Ground-state bootstrap of a double well coupled to three harmonic modes

On the whole of ℝ⁴, with ħ = 1, H = ½(p_x² + p_y² + p_z² + p_w²) + V and
  V = 0.25(x² − 1)² + 0.25(y − x)² + (z − x)² + (w − x²/2)².
Bound the ground energy E₀ on both sides.

Bounds, including derived ones, are rounded outwards (lower ones down, upper ones up). Widths and growth factors come from the printed numbers, and keep two significant digits.

Expanded, V = 0.5x⁴ − x²w + 0.75x² − 0.5xy − 2xz + 0.25y² + z² + w² + 0.25. The ground state is invariant under (x, y, z) → (−x, −y, −z). The partial derivatives of V are
  V_x = 2x³ − 2xw + 1.5x − 0.5y − 2z
  V_y = −0.5x + 0.5y
  V_z = −2x + 2z
  V_w = −x² + 2w
Stationarity, ⟨[H, O]⟩ = 0, gives
  O = xp_x: ⟨p_x²⟩ = 2⟨x⁴⟩ − 2⟨x²w⟩ + 1.5⟨x²⟩ − 0.5⟨xy⟩ − 2⟨xz⟩
  O = yp_y: ⟨p_y²⟩ = −0.5⟨xy⟩ + 0.5⟨y²⟩
  O = zp_z: ⟨p_z²⟩ = −2⟨xz⟩ + 2⟨z²⟩
  O = wp_w: ⟨p_w²⟩ = −⟨x²w⟩ + 2⟨w²⟩
  O = p_w: −⟨x²⟩ + 2⟨w⟩ = 0
  O = xp_y − yp_x: −2⟨x³y⟩ + 2⟨xyw⟩ − 0.5⟨x²⟩ − ⟨xy⟩ + 0.5⟨y²⟩ + 2⟨yz⟩ = 0
So E₀ = ⟨ε⟩, with ε = 1.5x⁴ − 2.5x²w + 1.5x² − xy − 4xz + 0.5y² + 2z² + 2w² + 0.25.

Every state has ⟨O†O⟩ ≥ 0, and the ground state also has ⟨O†[H, O]⟩ ≥ 0, as O cannot lower its energy. For O = ∂_x + W, with a polynomial W, these are ⟨P⟩ ≥ 0 and ⟨N⟩ ≥ 0, where
  P = xV_x + W² − W_x, N = ½V_xx − 2WV_x + 0.5|∇W|², and likewise in the other variables.

From below:
  O = ∂_x + 1.3x − 0.32y − 0.82z: P₁ = 2x⁴ − 2x²w + 3.19x² − 1.332xy − 4.132xz + 0.1024y² + 0.5248yz + 0.6724z² − 1.3
  O = ∂_y − 0.32x + 0.61y − 0.15z: P₂ = 0.1024x² − 0.8904xy + 0.096xz + 0.8721y² − 0.183yz + 0.0225z² − 0.61
  O = ∂_z − 0.82x − 0.15y + 1.1z: P₃ = 0.6724x² + 0.246xy − 3.804xz + 0.0225y² − 0.33yz + 3.21z² − 1.1
  O = ∂_w + 1.4w − 0.71x²: P₄ = 0.5041x⁴ − 2.988x²w + 3.96w² − 1.4
  ε − 0.5P₁ − 0.5P₂ − 0.5P₃ − 0.5P₄ = 0.24795x⁴ − 0.006x²w − 0.4824x² − 0.0118xy − 0.08xz + 0.0015y² − 0.0059yz + 0.04755z² + 0.02w² + 2.455
This equals 2.12 + Σ vᵀGv, where the positive pivots of G's Gaussian elimination show that it is a sum of squares:
  v = (w, x², 1), G = [0.02, −0.003, 0; −0.003, 0.24795, −0.2862; 0, −0.2862, 0.335], pivots ≈ 0.020, 0.25, 0.0040
  v = (z, y, x), G = [0.04755, −0.00295, −0.04; −0.00295, 0.0015, −0.0059; −0.04, −0.0059, 0.09], pivots ≈ 0.048, 0.0013, 0.0030
Hence E₀ ≥ 2.12.

Give weight 1 to x and weight 2 to y, z, w and each momentum. Both conditions, for all O up to a total weight, and stationarity, for products of two such O, form a semidefinite program in the moments. Its least and greatest ⟨H⟩ bound E₀, and its duals are checked exactly. The width between the bounds is relative to the zero-point energy, E₀ − min V ≈ 2.51.

constraints | free moments | lower | upper | width | seconds
⟨V⟩ with position moments only | 10 | 0 | none | — | 0.02
weight 2, without ⟨O†[H, O]⟩ ≥ 0 | 8 | 2.20 | none | — | 0.03
weight 2 (10 operators) | 8 | 2.20 | 2.80 | 0.24 | 0.05
weight 3 (18 operators) | 24 | 2.501 | 2.587 | 0.034 | 0.1
weight 4 (54 operators) | 66 | 2.511807 | 2.511894 | 3.5×10⁻⁵ | 1
weight 5 (90 operators) | 176 | 2.51184033 | 2.5118428 | 9.8×10⁻⁷ | 15

Trial states give E₀ ≤ 2.77 (Hartree product) and E₀ ≤ 2.51184132 (20 oscillator states a variable). The bootstrap's upper bound passes the first at weight 3.

With constraints left out at weight 4, each bound's distance from the opposite end of the best interval, [2.51184033, 2.51184132], grows by the factor in brackets:

restriction | lower | upper
momenta appear in no product | 2.496 (×460) | 2.70 (×3500)
no O above weight 2 mixes variables | 2.488 (×690) | 2.612 (×1900)
⟨O†[H, O]⟩ ≥ 0 only to weight 3, stationarity kept | 2.5041 (×230) | 2.582 (×1300)
no O of weight 4 acts on x | 2.5077 (×120) | 2.533 (×390)
no O of weight 4 acts on y | 2.51168 (×4.7) | 2.51241 (×11)

The same constraints bound other means. The further columns are uncertified.

mean of | certified at weight 4 | a loose optimum at weight 2, without ⟨O†[H, O]⟩ ≥ 0 | Hartree product state
w | [0.25500, 0.25526] | 0.55 | 0.15
x² | [0.51000, 0.51051] | 1.10 | 0.30
y² | [0.90955, 0.91000] | 1.39 | 0.71
z² | [0.63571, 0.63621] | 1.18 | 0.35
w² | [0.44841, 0.44848] | 0.65 | 0.38
xy | [0.25814, 0.25862] | 0.78 | 0 within 10⁻⁴
z²w² | [0.32922, 0.32954] | not fixed | 0.13
y²w² | [0.43710, 0.43739] | not fixed | 0.27
x⁴ | [0.66024, 0.66079] | 1.20 | 0.25

The covariance of x and y is in [0.25814, 0.25862], so they are correlated. The variance of w is at least 0.383, so the dipole sum rule makes its polarizability at least 4 × 0.383² ≥ 0.586. The harmonic approximation min V + ½Σω, with min V ≈ 0 and ω ≈ 0.57, 0.89, 1.41, 2.81, gives 2.84, which is provably too high.